He⁺ in a tube of radius 1, odd in z: a lower bound from the local energy, built term by term

An electron moves at distance r from a charge 2 fixed at the origin, and at distance ρ from the z axis. A hard wall confines it to ρ ≤ 1. E is the lowest level with angular momentum 0 about the z axis that is odd in z. In atomic units
  H = −∇²/2 + V, with V = −2/r.
A large variational calculation gives E ≈ 1.68964 (computed). The task is to prove a lower bound without a basis set.

The configurations are 0 ≤ ρ ≤ r with ρ ≤ 1. The lowest state is unique and has no nodes beyond those that its symmetry forces, so it is χ times a function of r and ρ, where χ = z. As ∇²χ = 0, ∇²(χf) = χΔf, where Δf = ∇²f + 2∇χ·∇f/χ. Then
  |∇r|² = 1, |∇ρ|² = 1, ∇r·∇ρ = ρ/r, Δr = 4/r, Δρ = 1/ρ.

The local energy of φ = χ exp(−S) is
  W = Hφ/φ = V + ΔS/2 − |∇S|²/2.
For any state ψ of this form, integration by parts gives ⟨ψ|H − W|ψ⟩ = ∫|∇ψ − ψ∇φ/φ|²/2 ≥ 0, so E ≥ inf W (Barta's inequality). Here S must be finite inside the region. It may have cusps, but no kink across a surface, which would add a delta function to W. W is concave in the coefficients of S, so optimizing them is a convex problem with one constraint for each configuration, and only a few constraints are active. Adding a multiple of f to S changes W at the rate Δf/2 − ∇S·∇f. It can raise the best bound by at most its coefficient times the sum of these rates, weighted by the active constraints' Lagrange multipliers. Limits are for ε → 0⁺. Where W diverges, the constraint is that its leading coefficient is not negative, and the rates are those of that coefficient. The rates use the printed coefficients. Multipliers and optimized values are only computed. The multipliers add up to 1, apart from those where W diverges, and negligible ones are left out. “Proved” means that W ≥ the bound, with its denominators cleared, was verified rigorously for all configurations by Bernstein subdivision. Proved bounds are rounded down, and the gaps and their percentages come from the bounds and E as printed.

Start with S = αr + β ln(1 − ρ²), for which
  W = 2(α − 1)/r − α²/2 − 2β/(1 − ρ²) + 2αβρ²/(r(1 − ρ²)) − 2(β² + β)ρ²/(1 − ρ²)².
With β = −0.8 and α = 1.2, E ≥ 0.88 is proved, which leaves a gap of 0.81 to the computed E.
At the optimum, the active constraints are:
  (1) r = 0.63, ρ = 0.63 (perpendicular to the axis): multiplier 0.8
  (2) r = 1/ε, ρ = 0 (far away, along the axis): W → −α²/2 − 2β, multiplier 0.2
Constraint (1) lies on r = ρ, where
  W = 2(α − 1)/ρ − 2β/(1 − ρ²) − 2βρ²/(1 − ρ²)² − (α − 2βρ/(1 − ρ²))²/2.

Each new term comes from a scan of simple ones, with constants sized from the variational wave function. Every candidate in turn is added, with all the coefficients roughly optimized, and one is picked by how much of the gap it closes, with a penalty for a long Δf. The other candidates shown are sampled afterwards, favouring those that gain, but leaving out any that beat it or nearly tie. Pairs of the candidates shown are tried too, though some may be skipped. A pair is kept only if it looks clearly better than those tried that include the term picked and have no tiny coefficient. The search also tries dropping a term that it added earlier, or changing any constant in it. These tries are reported only when they are adopted.

Round 1. About 70 candidates are tried for a term γf, including these:
  f = rρ²/(0.5 + r²), Δf = 4r/(0.5 + r²) + 8ρ²/(r(0.5 + r²)) − 22rρ²/(0.5 + r²)² + 8r³ρ²/(0.5 + r²)³.
  f = ln(0.1 + ρ), Δf = 1/(ρ(0.1 + ρ)) − 1/(0.1 + ρ)². It makes εW → 5γ at r = 2 + ε, ρ = ε, so γ ≥ 0.
  f = ρ⁶, Δf = 36ρ⁴.
  f = ln(0.5 + r² − ρ²), Δf = 6/(0.5 + r² − ρ²) − 4r²/(0.5 + r² − ρ²)² + 4ρ²/(0.5 + r² − ρ²)².
  f = ρ⁴/r³, Δf = 16ρ²/r³ − 24ρ⁴/r⁵.
With all the coefficients optimized again:
  f | rates at (1), (2) | weighted sum | best γ | bound
  rρ²/(0.5 + r²) | −1.3, 0 | −1.0 | −0.30 | 1.20
  ln(0.1 + ρ) | −3.8, +∞ | +∞ | no gain (meaning under about 1% of what is left to gain)
  ρ⁶ | 1.1, 0 | 0.88 | 0.20 | 1.06
  ln(0.5 + r² − ρ²) | 6, 0 | 4.8 | 0.13 | 1.41
  ρ⁴/r³ | −9.2, 0 | −7.4 | −0.12 | 1.33
Keep ln(0.5 + r² − ρ²), so that S = αr + β ln(1 − ρ²) + γ ln(0.5 + r² − ρ²).
With γ = 0.13, β = −0.997 and α = 1, E ≥ 1.4 is proved, which leaves a gap of 0.29.
At the optimum, the active constraints are:
  (1) r = 1.7, ρ = 0 (along the axis): multiplier 0.88
  (2) r = 0.84, ρ = 0.84 (perpendicular to the axis): multiplier 0.12
  (3) r = ε, ρ = 0 (at the origin, along the axis): εW → 2α − 2, multiplier 0.23
Constraint (1) lies on ρ = 0, where
  W = 2(α − 1)/r − 2β + 3γ/(0.5 + r²) − 2γr²/(0.5 + r²)² − (α + 2γr/(0.5 + r²))²/2.

Round 2. About 70 candidates are tried for a term δf, including these:
  f = r²ρ²/(5 + r²), Δf = 4r²/(5 + r²) + 18ρ²/(5 + r²) − 26r²ρ²/(5 + r²)² + 8r⁴ρ²/(5 + r²)³.
  f = ρ⁶.
  f = ρ²/r, Δf = 4/r − 6ρ²/r³.
  f = ρ, Δf = 1/ρ. It makes εW → δ/2 at r = 2 + ε, ρ = ε, so δ ≥ 0.
With all the coefficients optimized again:
  f | rates at (1), (2), (3) | weighted sum | best δ | bound
  r²ρ²/(5 + r²) | 0.73, −1.4, 0 | 0.47 | 0.64 | 1.518
  ρ⁶ | 0, −7.8, 0 | −0.94 | −0.013 | 1.412
  ρ²/r | 1.2, −7.9, 2 | 0.57 | no gain
  ρ | +∞, −6.1, +∞ | +∞ | 0.036 | 1.463
Keep r²ρ²/(5 + r²), so that S = αr + β ln(1 − ρ²) + γ ln(0.5 + r² − ρ²) + δr²ρ²/(5 + r²).
With δ = 0.6, γ = 0.17, β = −0.93 and α = 1.03, E ≥ 1.512 is proved, which leaves a gap of 0.18.
At the optimum, the active constraints are:
  (1) r = 0.96, ρ = 0 (along the axis): multiplier 0.7195
  (2) r = 0.98, ρ = 0.77 (at 52° to the axis): multiplier 0.28
  (3) r = 8, ρ = 0.8 (at 6° to the axis): multiplier 0.0005

Round 3. About 70 candidates are tried for a term ηf, including these:
  f = r/(0.05 + ρ²), Δf = 4/(r(0.05 + ρ²)) − 4r/(0.05 + ρ²)² − 4ρ²/(r(0.05 + ρ²)²) + 8rρ²/(0.05 + ρ²)³. It makes εW → −800η at r = 1/ε, ρ = 0, so η ≤ 0.
  f = ln(5 + r² − ρ²), Δf = 6/(5 + r² − ρ²) − 4r²/(5 + r² − ρ²)² + 4ρ²/(5 + r² − ρ²)².
  f = ρ²/(0.5 + ρ²), Δf = −8(2ρ² − 1)/(1 + 2ρ²)³.
  f = r²/(5 + r²), Δf = 10(25 + r²)/(5 + r²)³.
  f = r²/(0.5 + r²), Δf = 4(5 + 2r²)/(1 + 2r²)³.
With all the coefficients optimized again:
  f | rates at (1), (2), (3) | weighted sum | best η | bound
  r/(0.05 + ρ²) | −750, 14, 160 | −540 | no gain
  ln(5 + r² − ρ²) | 0.046, 0.32, −0.23 | 0.12 | 0.57 | 1.562
  ρ²/(0.5 + ρ²) | 4, −3.0, −3.3 | 2.0 | 0.0099 | 1.534
  r²/(5 + r²) | 0.28, −0.53, −0.025 | 0.053 | 0.18 | 1.525
  r²/(0.5 + r²) | −0.0029, −1.4, −0.0029 | −0.39 | −0.25 | 1.595
Keep r²/(0.5 + r²), so that S = αr + β ln(1 − ρ²) + γ ln(0.5 + r² − ρ²) + δr²ρ²/(5 + r²) + ηr²/(0.5 + r²).
With η = −0.24, δ = 0.5, γ = 0.16, β = −0.93 and α = 1.174, E ≥ 1.594 is proved, which leaves a gap of 0.096.
At the optimum, the active constraints are:
  (1) r = 1.25, ρ = 0 (along the axis): multiplier 0.52
  (2) r = 1.06, ρ = 0.74 (at 44° to the axis): multiplier 0.38
  (3) r = 0.34, ρ = 0 (along the axis): multiplier 0.1

Round 4. About 70 candidates are tried for a term ζf, including these:
  f = ρ⁴, Δf = 16ρ².
  f = r²/(2 + r²), Δf = 4(10 + r²)/(2 + r²)³.
  f = r³, Δf = 18r. It makes ε⁴W → −9ζ²/2 at r = 1/ε, ρ = 0, so ζ = 0.
  f = r²/(3 + r), Δf = 10/(3 + r) − 8r/(3 + r)² + 2r²/(3 + r)³.
  f = ρ³/r, Δf = 9ρ/r − 8ρ³/r³.
  f = ρ⁴/(0.5 + r), Δf = 16ρ²/(0.5 + r) − 12ρ⁴/(r(0.5 + r)²) + 2ρ⁴/(0.5 + r)³.
With all the coefficients optimized again:
  f | rates at (1), (2), (3) | weighted sum | best ζ | bound
  ρ⁴ | 0, −2.1, 0 | −0.80 | −0.025 | 1.605
  r²/(2 + r²) | 0.00033, −0.81, 1.8 | −0.13 | −0.40 | 1.627
  r²/(3 + r) | 0.269, −0.614, 1.16 | 0.023 | 0.20 | 1.597
  ρ³/r | 0, −3.1, 0 | −1.2 | −0.055 | 1.612
  ρ⁴/(0.5 + r) | 0, −1.5, 0 | −0.57 | −0.048 | 1.610
Keep r²/(2 + r²), so that S = αr + β ln(1 − ρ²) + γ ln(0.5 + r² − ρ²) + δr²ρ²/(5 + r²) + ηr²/(0.5 + r²) + ζr²/(2 + r²).
With ζ = −0.4, η = −0.23, δ = 0.4, γ = 0.18, β = −0.956 and α = 1.33, E ≥ 1.623 is proved, which leaves a gap of 0.067.
At the optimum, the active constraints are:
  (1) r = 0.61, ρ = 0 (along the axis): multiplier 0.32
  (2) r = 1.85, ρ = 0.45 (at 14° to the axis): multiplier 0.29
  (3) r = 1.01, ρ = 0.79 (at 51° to the axis): multiplier 0.21
  (4) r = 1.3, ρ = 0 (along the axis): multiplier 0.18

Round 5. About 60 candidates are tried for a term κf, including these:
  f = ρ²/(r(3 + r)), Δf = 4/(r(3 + r)) − 6ρ²/(r³(3 + r)) − 6ρ²/(r²(3 + r)²) + 2ρ²/(r(3 + r)³).
  f = ρ⁴/(0.5 + r²), Δf = 16ρ²/(0.5 + r²) − 26ρ⁴/(0.5 + r²)² + 8r²ρ⁴/(0.5 + r²)³.
  f = ρ³/(1 + r), Δf = 9ρ/(1 + r) − 10ρ³/(r(1 + r)²) + 2ρ³/(1 + r)³.
  f = ρ³/r.
  f = ln(2 + r² − ρ²), Δf = 6/(2 + r² − ρ²) − 4r²/(2 + r² − ρ²)² + 4ρ²/(2 + r² − ρ²)².
  f = ρ⁶/r⁵, Δf = 36ρ⁴/r⁵ − 50ρ⁶/r⁷.
  f = ln(0.2 + ρ²), Δf = 20/(1 + 5ρ²)².
With all the coefficients optimized again:
  f | rates at (1), (2), (3), (4) | weighted sum | best κ | bound
  ρ²/(r(3 + r)) | 0.91, 0.072, −1.2, 0.36 | 0.12 | 0.19 | 1.646
  ρ⁴/(0.5 + r²) | 0, 0.26, −3.4, 0 | −0.64 | −0.061 | 1.653
  ρ³/(1 + r) | 0, 0.38, −2.9, 0 | −0.50 | −0.091 | 1.644
  ρ³/r | 0, 0.58, −5.5, 0 | −0.99 | −0.041 | 1.642
  ln(2 + r² − ρ²) | 0.50, −0.60, 0.61, −0.37 | 0.048 | 0.094 | 1.629
  ρ⁶/r⁵ | 0, 0.025, −2.6, 0 | −0.54 | −0.045 | 1.639
  ln(0.2 + ρ²) | 10, −0.94, −9.0, 10 | 2.8 | 0.0084 | 1.638
Keep ρ⁴/(0.5 + r²), so that S = αr + β ln(1 − ρ²) + γ ln(0.5 + r² − ρ²) + δr²ρ²/(5 + r²) + ηr²/(0.5 + r²) + ζr²/(2 + r²) + κρ⁴/(0.5 + r²).
With κ = −0.06, ζ = −0.46, η = −0.23, δ = 0.37, γ = 0.18, β = −0.987 and α = 1.35, E ≥ 1.651 is proved, which leaves a gap of 0.039.
At the optimum, the active constraints are:
  (1) r = 1.13, ρ = 0.57 (at 30° to the axis): multiplier 0.46
  (2) r = 0.58, ρ = 0.23 (at 23° to the axis): multiplier 0.27
  (3) r = 1.95, ρ = 0.49 (at 15° to the axis): multiplier 0.25
  (4) r = 0.96, ρ = 0.9 (at 70° to the axis): multiplier 0.02

Round 6. About 60 candidates are tried for a term νf, including these:
  f = ln(0.5 + ρ²), Δf = 8/(1 + 2ρ²)².
  f = ρ⁶/r⁵.
  f = rρ², Δf = 4r + 8ρ²/r. It makes εW → 2ν at r = 1/ε, ρ = 0, so ν ≥ 0.
Two more from the sample are left out, because their weighted sums of rates are unreliable.
With all the coefficients optimized again:
  f | rates at (1), (2), (3), (4) | weighted sum | best ν | bound
  ln(0.5 + ρ²) | −1.7, 2.5, −0.47, −14 | −0.50 | −0.024 | 1.662
  ρ⁶/r⁵ | 0.399, 0.576, 0.0254, −14.6 | 0.053 | no gain
  rρ² | −0.251, 1.22, 0.654, −20.8 | −0.039 | no gain
Keep ln(0.5 + ρ²), so that S = αr + β ln(1 − ρ²) + γ ln(0.5 + r² − ρ²) + δr²ρ²/(5 + r²) + ηr²/(0.5 + r²) + ζr²/(2 + r²) + κρ⁴/(0.5 + r²) + ν ln(0.5 + ρ²).
With ν = −0.024, κ = −0.11, ζ = −0.36, η = −0.23, δ = 0.447, γ = 0.138, β = −0.9889 and α = 1.364, E ≥ 1.66 is proved, which leaves a gap of 0.030.

In all, S = 1.364r − 0.9889 ln(1 − ρ²) + 0.138 ln(0.5 + r² − ρ²) + 0.447r²ρ²/(5 + r²) − 0.23r²/(0.5 + r²) − 0.36r²/(2 + r²) − 0.11ρ⁴/(0.5 + r²) − 0.024 ln(0.5 + ρ²)
gives E ≥ 1.66. The gap is 3.7% of the first one. Optimized, all the terms give 1.662, and leaving out one that was added earlier would give:
  without ln(0.5 + r² − ρ²): 1.580
  without r²ρ²/(5 + r²): 1.582
  without r²/(0.5 + r²): 1.595
  without r²/(2 + r²): 1.638
  without ρ⁴/(0.5 + r²): 1.637